Ground-state bootstrap of a chain of quartic oscillators

On the whole of ℝ³, with ħ = 1, H = ½(p_x² + p_y² + p_z²) + V and
  V = (x² + y² + z²) + (x⁴ + y⁴ + z⁴) + 0.5[(x − y)² + (y − z)²] + 0.25(x + y + z).
Bound the ground energy E₀ on both sides.

Bounds, including derived ones, are rounded outwards (lower ones down, upper ones up). Widths and growth factors come from the printed numbers, and keep two significant digits.

Expanded, V = x⁴ + y⁴ + z⁴ + 1.5x² − xy + 2y² − yz + 1.5z² + 0.25x + 0.25y + 0.25z. The ground state is invariant under (x, z) → (z, x). The partial derivatives of V are
  V_x = 4x³ + 3x − y + 0.25
  V_y = 4y³ − x + 4y − z + 0.25
  V_z = 4z³ − y + 3z + 0.25
Stationarity, ⟨[H, O]⟩ = 0, gives
  O = xp_x: ⟨p_x²⟩ = 4⟨x⁴⟩ + 3⟨x²⟩ − ⟨xy⟩ + 0.25⟨x⟩
  O = yp_y: ⟨p_y²⟩ = 4⟨y⁴⟩ − ⟨xy⟩ + 4⟨y²⟩ − ⟨yz⟩ + 0.25⟨y⟩
  O = p_x: 4⟨x³⟩ + 3⟨x⟩ − ⟨y⟩ + 0.25 = 0
  O = p_y: 4⟨y³⟩ − ⟨x⟩ + 4⟨y⟩ − ⟨z⟩ + 0.25 = 0
  O = xp_y − yp_x: −4⟨x³y⟩ + 4⟨xy³⟩ − ⟨x²⟩ + ⟨xy⟩ − ⟨xz⟩ + ⟨y²⟩ + 0.25⟨x⟩ − 0.25⟨y⟩ = 0
So E₀ = ⟨ε⟩, with ε = 3x⁴ + 3y⁴ + 3z⁴ + 3x² − 2xy + 4y² − 2yz + 3z² + 0.375x + 0.375y + 0.375z.

Every state has ⟨O†O⟩ ≥ 0, and the ground state also has ⟨O†[H, O]⟩ ≥ 0, as O cannot lower its energy. For O = ∂_x + W, with a polynomial W, these are ⟨P⟩ ≥ 0 and ⟨N⟩ ≥ 0, where
  P = xV_x + W² − W_x, N = ½V_xx − 2WV_x + 0.5|∇W|², and likewise in the other variables.

From below:
  O = ∂_x + 0.12 + 2x − 0.24y − 0.01z − 0.1x² − 0.01y²: P₁ = 4.01x⁴ + 0.002x²y² + 0.0001y⁴ − 0.4x³ + 0.048x²y + 0.002x²z − 0.04xy² + 0.0048y³ + 0.0002y²z + 6.976x² − 1.96xy − 0.04xz + 0.0552y² + 0.0048yz + 0.0001z² + 0.93x − 0.0576y − 0.0024z − 1.9856
  O = ∂_y + 0.12 − 0.24x + 2.2y − 0.24z − 0.01x² − 0.1y² − 0.01z²: P₂ = 0.0001x⁴ + 0.002x²y² + 0.0002x²z² + 4.01y⁴ + 0.002y²z² + 0.0001z⁴ + 0.0048x³ − 0.044x²y + 0.0048x²z + 0.048xy² + 0.0048xz² − 0.44y³ + 0.048y²z − 0.044yz² + 0.0048z³ + 0.0552x² − 2.056xy + 0.1152xz + 8.816y² − 2.056yz + 0.0552z² − 0.0576x + 0.978y − 0.0576z − 2.1856
  O = ∂_z + 0.12 − 0.01x − 0.24y + 2z − 0.01y² − 0.1z²: P₃ = 0.0001y⁴ + 0.002y²z² + 4.01z⁴ + 0.0002xy² + 0.002xz² + 0.0048y³ − 0.04y²z + 0.048yz² − 0.4z³ + 0.0001x² + 0.0048xy − 0.04xz + 0.0552y² − 1.96yz + 6.976z² − 0.0024x − 0.0576y + 0.93z − 1.9856
  ε − 0.5P₁ − 0.5P₂ − 0.5P₃ = 0.99495x⁴ − 0.002x²y² − 0.0001x²z² + 0.9949y⁴ − 0.002y²z² + 0.99495z⁴ + 0.1976x³ − 0.002x²y − 0.0034x²z − 0.0041xy² − 0.0034xz² + 0.2152y³ − 0.0041y²z − 0.002yz² + 0.1976z³ − 0.51565x² + 0.0056xy − 0.0176xz − 0.4632y² + 0.0056yz − 0.51565z² − 0.06x − 0.0564y − 0.06z + 3.0784
This equals 2.86 + vᵀGv, where the positive pivots of G's Gaussian elimination show that it is a sum of squares:
  v = (z², y², x², z, y, x, 1), G = [0.99495, −0.001, −0.00005, 0.0988, −0.001, −0.0017, −0.27; −0.001, 0.9949, −0.001, −0.00205, 0.1076, −0.00205, −0.24; −0.00005, −0.001, 0.99495, −0.0017, −0.001, 0.0988, −0.27; 0.0988, −0.00205, −0.0017, 0.02435, 0.0028, −0.0088, −0.03; −0.001, 0.1076, −0.001, 0.0028, 0.0168, 0.0028, −0.0282; −0.0017, −0.00205, 0.0988, −0.0088, 0.0028, 0.02435, −0.03; −0.27, −0.24, −0.27, −0.03, −0.0282, −0.03, 0.2184], pivots ≈ 0.99, 0.99, 0.99, 0.015, 0.0045, 0.0042, 0.0070
Hence E₀ ≥ 2.86.

From above:
  O = ∂_x + 2.6x + 0.1y: N₄ = −20.8x⁴ − 0.8x³y − 9.6x² + 4.6xy + 0.2y² − 1.3x − 0.05y + 4.885
  O = ∂_y + 0.1x + 2.8y + 0.1z: N₅ = −0.8xy³ − 22.4y⁴ − 0.8y³z + 0.2x² + 4.8xy + 0.4xz − 16.4y² + 4.8yz + 0.2z² − 0.05x − 1.4y − 0.05z + 5.93
  O = ∂_z + 0.1y + 2.6z: N₆ = −0.8yz³ − 20.8z⁴ + 0.2y² + 4.6yz − 9.6z² − 0.05y − 1.3z + 4.885
  −ε − 0.23N₄ − 0.21N₅ − 0.23N₆ + 0.03V_x + 0.03V_y + 0.03V_z = 1.784x⁴ + 0.184x³y + 0.168xy³ + 1.704y⁴ + 0.168y³z + 0.184yz³ + 1.784z⁴ + 0.12x³ + 0.12y³ + 0.12z³ − 0.834x² − 0.066xy − 0.084xz − 0.648y² − 0.066yz − 0.834z² − 0.0055x + 0.002y − 0.0055z − 3.4699
This is −3.8 plus a sum of squares, whose exact Gram matrix has size 9.
Hence E₀ ≤ 3.8.

Give weight 1 to x, y and z and weight 2 to each momentum. Both conditions, for all O up to a total weight, and stationarity, for products of two such O, form a semidefinite program in the moments. Its least and greatest ⟨H⟩ bound E₀, and its duals are checked exactly. The width between the bounds is relative to the zero-point energy, E₀ − min V ≈ 3.23.

constraints | free moments | lower | upper | width | seconds
⟨V⟩ with position moments only | 21 | −0.0462 | none | — | 0.03
weight 2, without ⟨O†[H, O]⟩ ≥ 0 | 18 | 2.88 | none | — | 0.04
weight 2 (13 operators) | 28 | 2.88 | 3.65 | 0.24 | 0.06
weight 3 (32 operators) | 78 | 3.1777 | 3.1966 | 0.0059 | 0.4
weight 4 (71 operators) | 149 | 3.1789561 | 3.17909 | 4.1×10⁻⁵ | 4
weight 5 (140 operators) | 297 | 3.17895919 | 3.17895925 | 1.9×10⁻⁸ | 61

Trial states give E₀ ≤ 3.197 (Hartree product) and E₀ ≤ 3.17895920 (24 oscillator states a variable). The bootstrap's upper bound passes the first at weight 3.

With constraints left out at weight 3, each bound's distance from the opposite end of the best interval, [3.17895919, 3.17895920], grows by the factor in brackets:

restriction | lower | upper
momenta appear in no product | 3.1741 (×3.9) | 3.60 (×24)
no O above weight 2 mixes variables | 3.1774 (×1.2) | 3.198 (×1.1)
⟨O†[H, O]⟩ ≥ 0 only to weight 2, stationarity kept | 2.88 (×240) | 3.65 (×27)
⟨O†O⟩ only to weight 2 | 2.88 (×240) | 3.65 (×27)
no O of weight 3 acts on y | 3.089 (×71) | 3.33 (×8.6)

The same constraints bound other means. The further columns are uncertified.

mean of | certified at weight 3 | a loose optimum at weight 2, without ⟨O†[H, O]⟩ ≥ 0 | Hartree product state
x | [−0.0595, −0.0550] | −0.050 | −0.057
y | [−0.0600, −0.0562] | −0.051 | −0.058
x² | [0.2170, 0.2206] | 0.26 | 0.22
y² | [0.2044, 0.2071] | 0.24 | 0.20
xy | [0.0204, 0.0224] | 0.031 | 0.0033
xz | [0.0044, 0.0071] | 0.0077 | 0.0033
x⁴ | [0.1358, 0.1408] | 0.068 | 0.13
p_x² | [1.169, 1.180] | 1.00 | 1.17

The covariance of x and y is in [0.0168, 0.0194], so they are correlated. O = x − z + 0.02x² + 0.01xy − 0.01yz − 0.02z² − 0.08x³ − 0.02x²y + 0.02yz² + 0.08z³ has zero mean, ⟨O[H, O]⟩ ≤ 0.8982 and ⟨O²⟩ ≥ 0.3773, so E₁ − E₀ ≤ 2.381 (diagonalization gives 2.093). The variance of y is at least 0.2, so the dipole sum rule makes its polarizability at least 4 × 0.2² ≥ 0.160.